Building the Kantorovich potential of three electrons on 8 sites of a diamond lattice

A finite lattice model has three electrons, at most one per site. With coordinates in units of 1/√3, the sites are A (3,4,0), B (4,3,1), C (3,2,2), D (1,4,2), E (4,1,3), F (2,3,3), G (0,5,3), H (3,0,4). The Coulomb pair energy 60/r is rounded to w = 60, 37, 31, 24, 21, 18, 18 at squared distances r² = 1, 8/3, 11/3, 19/3, 8, 32/3, 35/3. The mean occupations are ρ = A 0.3, B 0.4, C 0.75, D 0.3, E 0.4, F 0.4, G 0.2, H 0.25. A plan is a mixture of configurations (lists of occupied sites) with these means, and V is the least mean repulsion of any plan. No quantum state with these occupations has less.

The pair energies are
   B  C  D  E  F  G  H
A 60 37 37 24 31 24 18
B    60 31 37 37 21 24
C       37 60 60 24 37
D          24 60 60 21
E             37 18 60
F                37 31
G                   18

Given any potential u on the sites, call a configuration's repulsion minus its sum of u its net energy. If c is the lowest of the 56 net energies, averaging gives V ≥ c + Σ u_i ρ_i. Start from u = 0. The lowest configuration is AGH, so V ≥ c = 24 + 18 + 18 = 60.

If every lowest configuration has at most k electrons in a set S, but ρ(S) > k, raising u on S by δ gains δ(ρ(S) − k), until a fuller configuration ties. Each step scans many sets for an S with a large gain. It lists the configurations that are lowest, then one that ties with them soonest and its present net energy.
1. S = CDF has ρ = 1.45 but gets none from AGH. ADH has 1 there, at 76, so δ = 16. Now u = (0, 0, 16, 16, 0, 16, 0, 0), c = 60, V ≥ 83.2.
2. S = BCEF has ρ = 1.95 but gets at most 1 from ADH, AGH, BDH. AEF has 2 there, at 92 − 16 = 76, so δ = 16. Now u = (0, 16, 32, 16, 16, 32, 0, 0), c = 44, V ≥ 98.4.
3. S = ABC has ρ = 1.45 but gets at most 1 from AEF, BDE, BDH, BEG, BFH, EFG. ACG has 2 there, at 85 − 32 = 53, so δ = 9. Now u = (9, 25, 41, 16, 16, 32, 0, 0), c = 35, V ≥ 102.45.
4. S = CF has ρ = 1.15 but gets at most 1 from ACG, AEF, BDE, BDH, BEG, BFH. ACF has 2 there, at 128 − 9 − 41 − 32 = 46, so δ = 11. Now u = (9, 25, 52, 16, 16, 43, 0, 0), c = 24, V ≥ 104.1.
5. S = BCDE has ρ = 1.85 but gets 1 from ACF, ACG, AEF, BFH. BEF has 2 there, at 111 − 25 − 16 − 43 = 27, so δ = 3. Now u = (9, 28, 55, 19, 19, 43, 0, 0), c = 21, V ≥ 106.65.
6. S = CE has ρ = 1.15 but gets at most 1 from ACF, ACG, AEF, BEF, BFH, CDH. CDE has 2 there, at 121 − 55 − 19 − 19 = 28, so δ = 7. Now u = (9, 28, 62, 19, 26, 43, 0, 0), c = 14, V ≥ 107.7.
7. S = ABCEH has ρ = 2.1 but gets 2 from ACF, ACG, AEF, BEF, CDE, CDH, CEG. ACH has 3 there, at 92 − 9 − 62 = 21, so δ = 7. Now u = (16, 35, 69, 19, 33, 43, 0, 7), c = 0, V ≥ 108.4.
8. S = BC has ρ = 1.15 but gets at most 1 from ACF, ACG, ACH, AEF, BEF, CDE, CDH, CEG. BCG has 2 there, at 105 − 35 − 69 = 1, so δ = 1. Now u = (16, 36, 70, 19, 33, 43, 0, 7), c = −1, V ≥ 108.55.

The lowest configurations can now be mixed into ρ, and such a plan attains the bound:
probability | configuration | repulsion | sum of u
0.25 | BEF | 37 + 37 + 37 = 111 | 112
0.15 | ACF | 37 + 31 + 60 = 128 | 129
0.15 | BCG | 60 + 21 + 24 = 105 | 106
0.15 | CDE | 37 + 60 + 24 = 121 | 122
0.15 | CDH | 37 + 37 + 21 = 95 | 96
0.1 | ACH | 37 + 18 + 37 = 92 | 93
0.05 | ACG | 37 + 24 + 24 = 85 | 86
Hence V = 0.25·111 + 0.15·128 + 0.15·105 + 0.15·121 + 0.15·95 + 0.1·92 + 0.05·85 = 108.55, which is 47.77 below the mean field, Σ_{i<j} w_ij ρ_i ρ_j ≈ 156.32. Relative to that 47.77, the gap was 102% initially, 21% after step 2, 9.3% after step 4, 1.8% after step 6 and 0.31% after step 7.

Since c doesn't depend on ρ, the same u is a tangent bound for every other density:
charge moved | tangent bound | exact | an optimal plan
0.15 from C to G | 108.55 − 0.15·70 = 98.05 | 98.75 | 0.35 BEF + 0.3 ACG + 0.25 CDH + 0.05 BDE + 0.05 CFG
0.2 from B to E | 108.55 − 0.2·3 = 107.95 | 108 | 0.2 BEF + 0.2 CEG + 0.15 ACF + 0.15 CDE + 0.15 CDH + 0.1 ACH + 0.05 AEF
0.3 from A to G | 108.55 − 0.3·16 = 103.75 | 105.8 | 0.25 CDH + 0.2 BEF + 0.2 CFG + 0.15 BCG + 0.15 CEG + 0.05 BDE
0.3 from E to G | 108.55 − 0.3·33 = 98.65 | 101.85 | 0.25 CDH + 0.2 ACG + 0.15 BFG + 0.1 ACF + 0.1 BCG + 0.1 BEF + 0.05 BCD + 0.05 CFG